Ranking 4 shapes of H₇⁶⁺

Shape I: Sites 1–7 are fixed in the xy plane at (0,0), (0,1), (1,1), (1,2), (2,1), (2,2) and (3,2), in units of 1.6.
Shape II: Sites 1–7 are fixed in the xy plane at (0,0), (1,0), (1,1), (2,1), (2,2), (3,2) and (4,2), in units of 1.6.
Shape III: Sites 1–7 are fixed in the xy plane at (0,0), (0,1), (0,2), (1,0), (1,2), (2,1) and (2,2), in units of 1.6.
Shape IV: Sites 1–7 are fixed in the xy plane at (0,0), (0,1), (0,2), (1,0), (1,1), (1,2) and (2,1), in units of 1.6.
Each site holds a proton. An electron in ℝ³ has H = −½Δ − Σ Zᵢ/rᵢ in atomic units, Zᵢ being the 7 charges and rᵢ its distances to them. How do I, II, III and IV rank by the ground energy E, and by E + U with the nuclear repulsion U?

Bounds are rounded outwards (lower ones down, upper ones up). Differences and the percentage come from the printed bounds.

First, each one's point group, its repulsion, and the upper bound from an atomic orbital exp(−Zᵢrᵢ) on the best site:
I (Cs): U = 7/1.6 + 5/√5.12 + 2/3.2 + 4/√12.8 + 1/√20.48 + 1/√25.6 + 1/√33.28 is in [8.9196, 8.9197]. Site 3 feels the potential 3/1.6 + 2/2.26 + 1/3.58 ≈ 3.04, and gives E ≤ −3.30.
II (Cs): U = 6/1.6 + 4/√5.12 + 1/3.2 + 4/√12.8 + 2/√20.48 + 1/√25.6 + 2/√33.28 + 1/√51.2 is in [8.0743, 8.0744]. Site 4 feels the potential 2/1.6 + 2/2.26 + 2/3.58 ≈ 2.69, and gives E ≤ −3.02.
III (C₂v): U = 6/1.6 + 4/√5.12 + 4/3.2 + 6/√12.8 + 1/√20.48 is in [8.6657, 8.6658]. Site 2 feels the potential 2/1.6 + 2/2.26 + 1/3.2 + 1/3.58 ≈ 2.73, and gives E ≤ −3.05.
IV (C₂v): U = 8/1.6 + 6/√5.12 + 3/3.2 + 4/√12.8 is in [9.7071, 9.7072]. Site 5 feels the potential 4/1.6 + 2/2.26 ≈ 3.38, and gives E ≤ −3.58.

By Lieb's monotonicity theorem, E can't fall if none of the 21 distances shrinks.
E(IV) ≤ E(III): sending IV's sites 1–7 to III's 1, 2, 3, 4, 7, 5, 6 stretches R₁₅ from 2.26 to 4.53, R₂₅ from 1.6 to 3.58, R₃₅ from 2.26 to 3.2 and R₄₅ from 1.6 to 3.58.

Write E = −k²/2. Relative to −½Δ + k²/2, each k/rᵢ has the eigenvalue 1/n on the nth shell of Sturmians (hydrogen orbitals with exponent k) about its site. Raising these to 1/(N+1) past shell N can only strengthen the attraction, and dropping them only weaken it, so finite matrices enclose E (Birman–Schwinger). The table has these enclosures, and how many of the 6 pairs they order.
N | I | II | III | IV | by E | by E+U | time
2 | [−4.82, −2.22] | [−4.76, −1.98] | [−4.75, −2.02] | [−4.87, −2.39] | 0 | 0 | 0.2 s
4 | [−3.78, −3.21] | [−3.54, −2.81] | [−3.54, −3.06] | [−3.97, −3.62] | 2 | 3 | 0.2 s
6 | [−3.68, −3.56] | [−3.38, −3.17] | [−3.443, −3.365] | [−3.915, −3.871] | 5 | 5 | 0.4 s
9 | [−3.655, −3.636] | [−3.339, −3.307] | [−3.427, −3.410] | [−3.905, −3.892] | 6 | 6 | 2.6 s

With the best bounds above, the differences in E are I − IV in [0.237, 0.269], III − I in [0.209, 0.245] and II − III in [0.071, 0.120]. So IV < I < III < II. The widest enclosure is 5.8% of the least difference between IV and II, 0.553. The differences in E + U are III − II in [0.471, 0.521], I − III in [0.008, 0.045] and IV − I in [0.518, 0.551]. So II < III < I < IV.